Choosing moments to bound the energy of a C₁₂H₁₂ hydrocarbon with one square in the Hubbard model

The molecule is C₁₂H₁₂, with the SMILES C=CC(=C)C1=CC(C(=C)C=C)=C1. Its 12 carbons, numbered in that order, have one π orbital each, and the 12 bonds are 1–2–3–4, 5–6–7–8–9, 10–11, 3–5, 5–12, 7–12 and 8–10. The Hamiltonian is H = −t Σ hᵢⱼ + U Σ nᵢ↑nᵢ↓, where hᵢⱼ = Σσ (c†ᵢσ cⱼσ + h.c.) hops along a bond. Here t = 1 and U = 1, so energies are in units of t.

E₀ is the lowest energy of this finite lattice model with 12 π electrons. Which of 11 families of constraints raise a lower bound on it most cheaply?

Bounds are rounded outwards (lower ones down, upper ones up). Unless stated otherwise, gaps and percentages come from the printed numbers.

The Hückel levels are ±2.376, ±1.848, ±1.414, ±0.765, ±0.595 and 0 (twice), so 12 free electrons leave an open shell, with two in the two orbitals at 0, at a total of −14.00. With the interaction, the best determinant found, which breaks spin symmetry with |n↑ − n↓| up to 0.56, gives E₀ ≤ −11.2231, and a Lanczos vector of spin 0 over 853,776 determinants gives E₀ ≤ −11.4558. Their difference, 0.2327, serves as the correlation energy.

A ground state makes the matrix ⟨A†B⟩ positive semidefinite for A, B in any list of operators, and has ⟨A†(Σnᵢ − 12)⟩ = 0, so the least ⟨H⟩ under these conditions is a lower bound. The first list has 1, cᵢσ, nᵢ, nᵢ↑nᵢ↓, cᵢ↑cᵢ↓, the spins Sᵢ and their adjoints. Averaging over spin rotations, particle–hole conjugation and the four permutations of the atoms that preserve H leaves 145 unknown moments, and the bound is −13.9973, which up to rounding is no better than dropping the interaction. No state has the optimal moments found. They make atom 2 empty, single and double with probabilities p₀ = 0.000, p₁ = 1.000 and p₂ = 0.000, for which Cauchy–Schwarz limits √(⟨h₁₂⟩² + ⟨h₂₃⟩²) to √(8p₁)(√p₀ + √p₂) = 0.00, yet they have √(1.825² + 0.808²) = 2.00.

At atom 3 the equations of motion are
  [c₃↑, H] = −c₂↑ − c₄↑ − c₅↑ + n₃↓c₃↑,
  [n₃↓c₃↑, H] = n₃↓c₃↑ − (n₃↓c₂↑ − S⁻₃c₂↓ + c†₂↓c₃↑c₃↓) − (n₃↓c₄↑ − S⁻₃c₄↓ + c†₄↓c₃↑c₃↓) − (n₃↓c₅↑ − S⁻₃c₅↓ + c†₅↓c₃↑c₃↓).
They suggest some of these 11 candidates, each taken together with adjoints, spin-rotated images and i ↔ j:
- Hubbard operators: nᵢ↓cᵢ↑ on the 12 atoms
- hops: Σσ c†ᵢσ cⱼσ on the 12 bonds
- singlet pairs: cᵢ↑cⱼ↓ − cᵢ↓cⱼ↑ on the 12 bonds
- spin-dressed electrons: Sᶻᵢcⱼ↑ + S⁻ᵢcⱼ↓ on the 12 bonds
- charge-dressed electrons: nᵢcⱼ↑ on the 12 bonds
- electron triples: cᵢ↑cᵢ↓cⱼ↑ on the 12 bonds
- assisted hops: Σσ (nᵢ,−σ − ½)c†ᵢσ cⱼσ on the 12 bonds
- distant spin dressings: Sᶻᵢcₖ↑ + S⁻ᵢcₖ↓ on the 14 pairs i, k two bonds apart
- distant hops: c†ᵢσ cₖσ′ on the 14 pairs i, k two bonds apart
- two-site density matrices: ρ ⪰ 0 on the 12 bonds
- three-site density matrices: ρ ⪰ 0 on the 16 connected triples

Each round tries every candidate left. The table gives the share of the remaining gap that it closes, and in brackets the moments that it adds. Of those that close at least 2% and a third of the round's largest share, the best per added moment is kept. A row ends when its family is kept. We stop after six rounds. Figures for sets whose bounds aren't printed use unrounded values.

candidate | round 1 | round 2 | round 3 | round 4 | round 5 | round 6
Hubbard operators | 87% (41) | 80% (36)
hops | 44% (100) | 18% (100) | 0% (100) | 0% (100) | <0.1% (88) | 1% (74)
singlet pairs | 41% (27) | 18% (27) | 0% (27) | 0% (27) | 0% (27) | 1% (20)
spin-dressed electrons | 0% (93) | 48% (88) | 62% (134)
charge-dressed electrons | 58% (93) | 35% (88) | 10% (134) | 9% (204) | 7% (280) | 12% (249)
electron triples | 0% (59) | 4% (54) | 0% (54) | 0% (54) | 0% (54) | 0% (35)
assisted hops | 42% (287) | 21% (282) | 0% (282) | 0% (282) | 0% (282) | 0% (218)
distant spin dressings | 0% (112) | 9% (112) | 58% (162) | 43% (258)
distant hops | 0% (246) | 5% (246) | 0% (234) | 4% (217) | 0% (201) | 0% (194)
two-site density matrices | 37% (5)
three-site density matrices | 67% (231) | 47% (226) | 27% (214) | 15% (183) | 15% (171)

round | added | moments | largest block | seconds for the kept set | E₀ ≥ | gap/correlation energy
1 | two-site density matrices | 150 | 7 | 0.2 | −13.0453 | 683%
2 | Hubbard operators | 186 | 12 | 0.3 | −11.7814 | 140%
3 | spin-dressed electrons | 320 | 22 | 0.4 | −11.5809 | 54%
4 | distant spin dressings | 578 | 34 | 1.0 | −11.5272 | 31%
5 | three-site density matrices | 749 | 34 | 2.4 | −11.5165 | 26%
6 | charge-dressed electrons | 998 | 44 | 3.3 | −11.5091 | 23%

The spin-dressed electrons work together with the two-site density matrices: they raise the bound by under 0.001 in round 1, but by 0.770 in round 2. Once the Hubbard operators are in, the gain from three-site density matrices falls from 0.753 to 0.088. Leaving one family out of the final set multiplies its gap by 1.00 (two-site density matrices), 3.6 (Hubbard operators), 1.81 (spin-dressed electrons), 1.69 (distant spin dressings), 1.25 (three-site density matrices) and 1.14 (charge-dressed electrons).

Here are some uncertified moments of the optima found, beside the symmetry-averaged trial state's. Spin correlations are left out where the energy needn't fix them yet.

moment | round 1 | round 2 | round 6 | trial state
⟨n₁↑n₁↓⟩ | 0.117 | 0.176 | 0.191 | 0.192
⟨n₂↑n₂↓⟩ | 0.117 | 0.195 | 0.204 | 0.205
⟨n₃↑n₃↓⟩ | 0.064 | 0.204 | 0.216 | 0.219
⟨n₄↑n₄↓⟩ | 0.064 | 0.132 | 0.165 | 0.176
⟨n₅↑n₅↓⟩ | 0.033 | 0.159 | 0.187 | 0.197
⟨n₆↑n₆↓⟩ | 0.031 | 0.106 | 0.151 | 0.149
⟨h₁₂⟩ | 1.693 | 1.752 | 1.770 | 1.778
⟨h₂₃⟩ | 1.044 | 0.826 | 0.809 | 0.797
⟨h₃₄⟩ | 1.335 | 1.456 | 1.464 | 1.482
⟨h₃₅⟩ | 0.961 | 0.936 | 0.945 | 0.932
⟨h₅₆⟩ | 0.957 | 0.946 | 0.940 | 0.939
⟨S₁·S₂⟩ | – | – | −0.386 | −0.387
⟨S₂·S₃⟩ | – | – | −0.076 | −0.072
⟨S₃·S₄⟩ | – | – | −0.271 | −0.272
⟨S₃·S₅⟩ | – | – | −0.113 | −0.105
⟨S₅·S₆⟩ | – | – | −0.203 | −0.220

With the multipliers checked in interval arithmetic, the families kept give −11.5091 ≤ E₀ ≤ −11.4558. For other values of U, here is the bracket with the first list and Hubbard operators, and the share of it that one more family closes.

U | 2 | 4 | 8 | 16
E₀ ≤ | −9.424 | −6.616 | −3.896 | −2.060
E₀ ≥ | −10.068 | −7.668 | −5.013 | −2.836
hops | 0% | 0% | 0% | 0%
singlet pairs | 0% | 0% | 0% | 0%
spin-dressed electrons | 63% | 61% | 62% | 64%
charge-dressed electrons | 12% | 15% | 19% | 17%
electron triples | 0% | 0% | 0% | 0%
assisted hops | 0% | 0% | 0% | 0%
distant spin dressings | 52% | 43% | 29% | 15%
distant hops | 0% | 0% | 0% | 0%
two-site density matrices | 0% | 0% | 0% | 0%
three-site density matrices | 29% | 34% | 39% | 42%